Testing the pair occupations of five fermion modes

Let pᵢ = ⟨nᵢ⟩ and pᵢⱼ = ⟨nᵢnⱼ⟩, in percent. Does any state, with any mixture of particle numbers, have these values?
  (a) p₁ = 60, p₂ = 22, p₃ = 50, p₄ = 56, p₅ = 50, p₁₂ = 10, p₁₃ = 38, p₁₄ = 30, p₁₅ = 26, p₂₃ = 14, p₂₄ = 2, p₂₅ = 0, p₃₄ = 36, p₃₅ = 24, p₄₅ = 28
  (b) p₁ = 48, p₂ = 70, p₃ = 38, p₄ = 50, p₅ = 52, p₁₂ = 26, p₁₃ = 14, p₁₄ = 22, p₁₅ = 34, p₂₃ = 22, p₂₄ = 30, p₂₅ = 42, p₃₄ = 12, p₃₅ = 24, p₄₅ = 28
  (c) p₁ = 74, p₂ = 58, p₃ = 22, p₄ = 46, p₅ = 68, p₁₂ = 42, p₁₃ = 6, p₁₄ = 46, p₁₅ = 42, p₂₃ = 16, p₂₄ = 20, p₂₅ = 36, p₃₄ = 0, p₃₅ = 22, p₄₅ = 36
  (d) p₁ = 75, p₂ = 50, p₃ = 40, p₄ = 45, p₅ = 70, p₁₂ = 30, p₁₃ = 15, p₁₄ = 35, p₁₅ = 60, p₂₃ = 25, p₂₄ = 0, p₂₅ = 25, p₃₄ = 15, p₃₅ = 20, p₄₅ = 30

(a) A two-body density matrix must obey the N-representability conditions D, G and Q. Their diagonal parts say that a pair's four outcomes have nonnegative probabilities, pᵢⱼ, pᵢ − pᵢⱼ, pⱼ − pᵢⱼ and 100 − pᵢ − pⱼ + pᵢⱼ:
modes | both | first only | second only | neither
1 2 | 10 | 50 | 12 | 28
1 3 | 38 | 22 | 12 | 28
1 4 | 30 | 30 | 26 | 14
1 5 | 26 | 34 | 24 | 16
2 3 | 14 | 8 | 36 | 42
2 4 | 2 | 20 | 54 | 24
2 5 | 0 | 22 | 50 | 28
3 4 | 36 | 14 | 20 | 30
3 5 | 24 | 26 | 26 | 24
4 5 | 28 | 28 | 22 | 22
For three modes, the unknown ⟨nᵢnⱼnₖ⟩ cancels between opposite outcomes. All three agree with probability 100 − pᵢ − pⱼ − pₖ + pᵢⱼ + pᵢₖ + pⱼₖ (the T1 condition), and i alone differs with pᵢ − pᵢⱼ − pᵢₖ + pⱼₖ (T2):
modes | agree | each alone differs
1 2 3 | 30 | 26, 36, 8
1 2 4 | 4 | 22, 40, 34
1 2 5 | 4 | 24, 38, 34
1 3 4 | 38 | 28, 6, 28
1 3 5 | 28 | 20, 14, 38
1 4 5 | 18 | 32, 24, 26
2 3 4 | 24 | 42, 2, 32
2 3 5 | 16 | 32, 12, 40
2 4 5 | 2 | 48, 26, 24
3 4 5 | 32 | 18, 16, 34

All pass. But X = n₁ + 2n₂ − n₃ + n₄ + n₅ − 1 is a whole number, so X(X − 1)/2 ≥ 0. As n² = n, its mean in percent would be
  100 − p₁ − p₂ + 2p₃ − p₄ − p₅ + 2p₁₂ − p₁₃ + p₁₄ + p₁₅ − 2p₂₃ + 2p₂₄ + 2p₂₅ − p₃₄ − p₃₅ + p₄₅ = 100 − 60 − 22 + 100 − 56 − 50 + 20 − 38 + 30 + 26 − 28 + 4 − 36 − 24 + 28 = −6,
so no state has these values.

(b) For pairs:
modes | both | first only | second only | neither
1 2 | 26 | 22 | 44 | 8
1 3 | 14 | 34 | 24 | 28
1 4 | 22 | 26 | 28 | 24
1 5 | 34 | 14 | 18 | 34
2 3 | 22 | 48 | 16 | 14
2 4 | 30 | 40 | 20 | 10
2 5 | 42 | 28 | 10 | 20
3 4 | 12 | 26 | 38 | 24
3 5 | 24 | 14 | 28 | 34
4 5 | 28 | 22 | 24 | 26
For triples:
modes | agree | each alone differs
1 2 3 | 6 | 30, 36, 28
1 2 4 | 10 | 30, 36, 24
1 2 5 | 32 | 30, 36, 2
1 3 4 | 12 | 24, 34, 30
1 3 5 | 34 | 24, 34, 8
1 4 5 | 34 | 20, 34, 12
2 3 4 | 6 | 30, 34, 30
2 3 5 | 28 | 30, 34, 8
2 4 5 | 28 | 26, 34, 12
3 4 5 | 24 | 30, 34, 12

All pass. But X = n₁ + n₂ + n₃ + n₄ − n₅ − 1 is a whole number, so X(X − 1)/2 ≥ 0. Its mean in percent would be
  100 − p₁ − p₂ − p₃ − p₄ + 2p₅ + p₁₂ + p₁₃ + p₁₄ − p₁₅ + p₂₃ + p₂₄ − p₂₅ + p₃₄ − p₃₅ − p₄₅ = 100 − 48 − 70 − 38 − 50 + 104 + 26 + 14 + 22 − 34 + 22 + 30 − 42 + 12 − 24 − 28 = −4,
so no state has these values.

(c) For pairs:
modes | both | first only | second only | neither
1 2 | 42 | 32 | 16 | 10
1 3 | 6 | 68 | 16 | 10
1 4 | 46 | 28 | 0 | 26
1 5 | 42 | 32 | 26 | 0
2 3 | 16 | 42 | 6 | 36
2 4 | 20 | 38 | 26 | 16
2 5 | 36 | 22 | 32 | 10
3 4 | 0 | 22 | 46 | 32
3 5 | 22 | 0 | 46 | 32
4 5 | 36 | 10 | 32 | 22
For triples:
modes | agree | each alone differs
1 2 3 | 10 | 42, 6, 42
1 2 4 | 30 | 6, 42, 22
1 2 5 | 20 | 26, 22, 32
1 3 4 | 10 | 22, 62, 6
1 3 5 | 6 | 48, 36, 10
1 4 5 | 36 | 22, 6, 36
2 3 4 | 10 | 22, 26, 42
2 3 5 | 26 | 28, 20, 26
2 4 5 | 20 | 38, 26, 16
3 4 5 | 22 | 36, 32, 10

All pass, and a mixture of occupations has these values: 10% 00001, 16% 01101, 10% 10010, 16% 10011, 6% 10101, 22% 11000, 20% 11011.

(d) For pairs:
modes | both | first only | second only | neither
1 2 | 30 | 45 | 20 | 5
1 3 | 15 | 60 | 25 | 0
1 4 | 35 | 40 | 10 | 15
1 5 | 60 | 15 | 10 | 15
2 3 | 25 | 25 | 15 | 35
2 4 | 0 | 50 | 45 | 5
2 5 | 25 | 25 | 45 | 5
3 4 | 15 | 25 | 30 | 30
3 5 | 20 | 20 | 50 | 10
4 5 | 30 | 15 | 40 | 15
For triples:
modes | agree | each alone differs
1 2 3 | 5 | 55, 10, 30
1 2 4 | −5 | 10, 55, 40
1 2 5 | 20 | 10, 55, 15
1 3 4 | 5 | 40, 45, 10
1 3 5 | 10 | 20, 65, 5
1 4 5 | 35 | 10, 40, 15
2 3 4 | 5 | 40, 0, 55
2 3 5 | 10 | 20, 20, 50
2 4 5 | −10 | 55, 40, 15
3 4 5 | 10 | 35, 20, 35

The negative entry for modes 2, 4 and 5 rules them out. In another form, X = n₂ + n₄ + n₅ − 1 is a whole number, so X(X − 1)/2 ≥ 0. Its mean in percent would be
  100 − p₂ − p₄ − p₅ + p₂₄ + p₂₅ + p₄₅ = 100 − 50 − 45 − 70 + 25 + 30 = −10,
so no state has these values.